Levels of the one-dimensional well sech⁴(x) + sech⁶(x), from integrals of the potential

On the whole line, H = −d²/dx² − g v(x), with v = sech⁴(x) + sech⁶(x). Write its levels as −κ², with κ₁ > κ₂ > …. Bound κ₁ for g = 0.4, 1.2, 2.8, 5, 10 and 25, using only integrals of v and its derivatives. Relative errors are in brackets.

Bounds are rounded outwards (lower ones down, upper ones up). Percentages come from the printed numbers.

The Faddeev–Zakharov trace identities say that Σκ = I₁ + m₀, Σκ³ = I₃ − 3m₂, Σκ⁵ = I₅ + 5m₄ and Σκ⁷ = I₇ − 7m₆. The I are the Korteweg–de Vries integrals below, and mₙ = −∫₀^∞ kⁿ ln|t(k)| dk/π, where t is the transmission amplitude. Since |t| ≤ 1, the mₙ are moments of a positive measure, and dropping them gives bounds that alternate in direction.

Here v′ = −2(2 + 3 sech²(x)) tanh(x) sech⁴(x) and v″ = 2(−2 + 10 tanh²(x) − 3 sech²(x) + 21 sech²(x) tanh²(x)) sech⁴(x). Over the whole line, and enclosed in interval arithmetic,
∫v = 2.4
∫v² = 2272/693 ≈ 3.278499
∫v³ = 14848/2805 ≈ 5.293405
∫v⁴ = 338997248/37182145 ≈ 9.117205
∫v′² = 65024/9009 ≈ 7.2176712
∫vv′² = 1122304/138567 ≈ 8.099360
∫v″² = 2367488/45045 ≈ 52.55829

I₁ = (1/4)∫gv ≈ 0.6000000g
I₃ = (3/16)∫g²v² ≈ 0.6147186g²
I₅ = (5/32)∫(g³v³ − g²v′²/2) ≈ 0.8270945g³ − 0.5638806g²
I₇ = (35/256)∫(g⁴v⁴ − 2g³vv′² + g²v″²/5) ≈ 1.246493g⁴ − 2.214669g³ + 1.437141g²

For g ≤ 2.8 there is exactly one level: I₁ > 0 requires one, a wall at x = 0 removes at most one, and a validated node count finds none on either side of it. So κ₁ lies above I₁ and I₅^(1/5) (if I₅ > 0), and below I₃^(1/3) and I₇^(1/7). Cauchy–Schwarz does better: m₂² ≤ m₀m₄ raises the lower bound, and m₄² ≤ m₂m₆ lowers the upper one. Errors are measured from the middle of the node count's interval.
- g = 0.4: the four integrals are about 0.240000, 0.0983550, −0.0372868 and 0.120114. So κ₁ is above 0.240 (39%), and below 0.462 (18%) and 0.739 (89%). Cauchy–Schwarz leaves 0.306 (22%) to 0.430 (9.9%), and node counting gives 0.3913 < κ₁ < 0.3914.
- g = 1.2: the four integrals are about 0.720000, 0.885195, 0.617231 and 0.827263. So κ₁ is above 0.720 (23%) and 0.908 (2.7%), and below 0.961 (3.0%) and 0.974 (4.4%). Cauchy–Schwarz leaves 0.918 (1.6%) to 0.9389 (0.62%), and node counting gives 0.93307 < κ₁ < 0.93308.
- g = 2.8: the four integrals are about 1.680000, 4.819394, 13.73555 and 39.26721. So κ₁ is above 1.6800 (0.53%) and 1.68876 (0.012%), and below 1.68914 (0.010%) and 1.68935 (0.022%). Cauchy–Schwarz leaves 1.68877 (0.012%) to 1.688991 (0.0012%), and node counting gives 1.688970 < κ₁ < 1.688971.

With any number of levels, κ₁³ ≤ I₃, κ₁⁷ ≤ I₇ and κ₁² ≥ I₅/I₃. If κ₁³ has to exceed I₃/2, then κ₁⁵ + (I₃ − κ₁³)^(5/3) ≥ I₅ is stronger.
- g = 5: the four integrals are about 3.00000, 15.3680, 89.2898 and 538.153. So κ₁ is below 2.487 (1.3%) and 2.45545 (0.019%), and above 2.410 (1.8%) and 2.4532 (0.072%). As I₁ exceeds the best upper bound, there are at least two levels. Node counting gives 2.454973 < κ₁ < 2.454974, and numerically κ ≈ 2.455 and 0.7779, whose cubes make up 99% of I₃.
- g = 10: the four integrals are about 6.00000, 61.4719, 770.706 and 10394.0. So κ₁ is below 3.95 (5.6%) and 3.7483 (0.24%), and above 3.54 (5.3%) and 3.73832 (0.023%). As I₁ exceeds the best upper bound, there are at least two levels. Node counting gives 3.739179 < κ₁ < 3.739180, and numerically κ ≈ 3.739, 2.090 and 0.3030, whose cubes make up 99.9% of I₃.
- g = 25: the four integrals are about 15.0000, 384.199, 12570.9 and 453205. So κ₁ is below 7.27 (15%) and 6.43 (1.8%), and above 5.72 (9.4%). As I₁ exceeds twice the best upper bound, there are at least three levels. Node counting gives 6.316 < κ₁ < 6.317, and numerically κ ≈ 6.31602, 4.69165, 3.00257 and 1.21696, whose cubes make up 99.97% of I₃.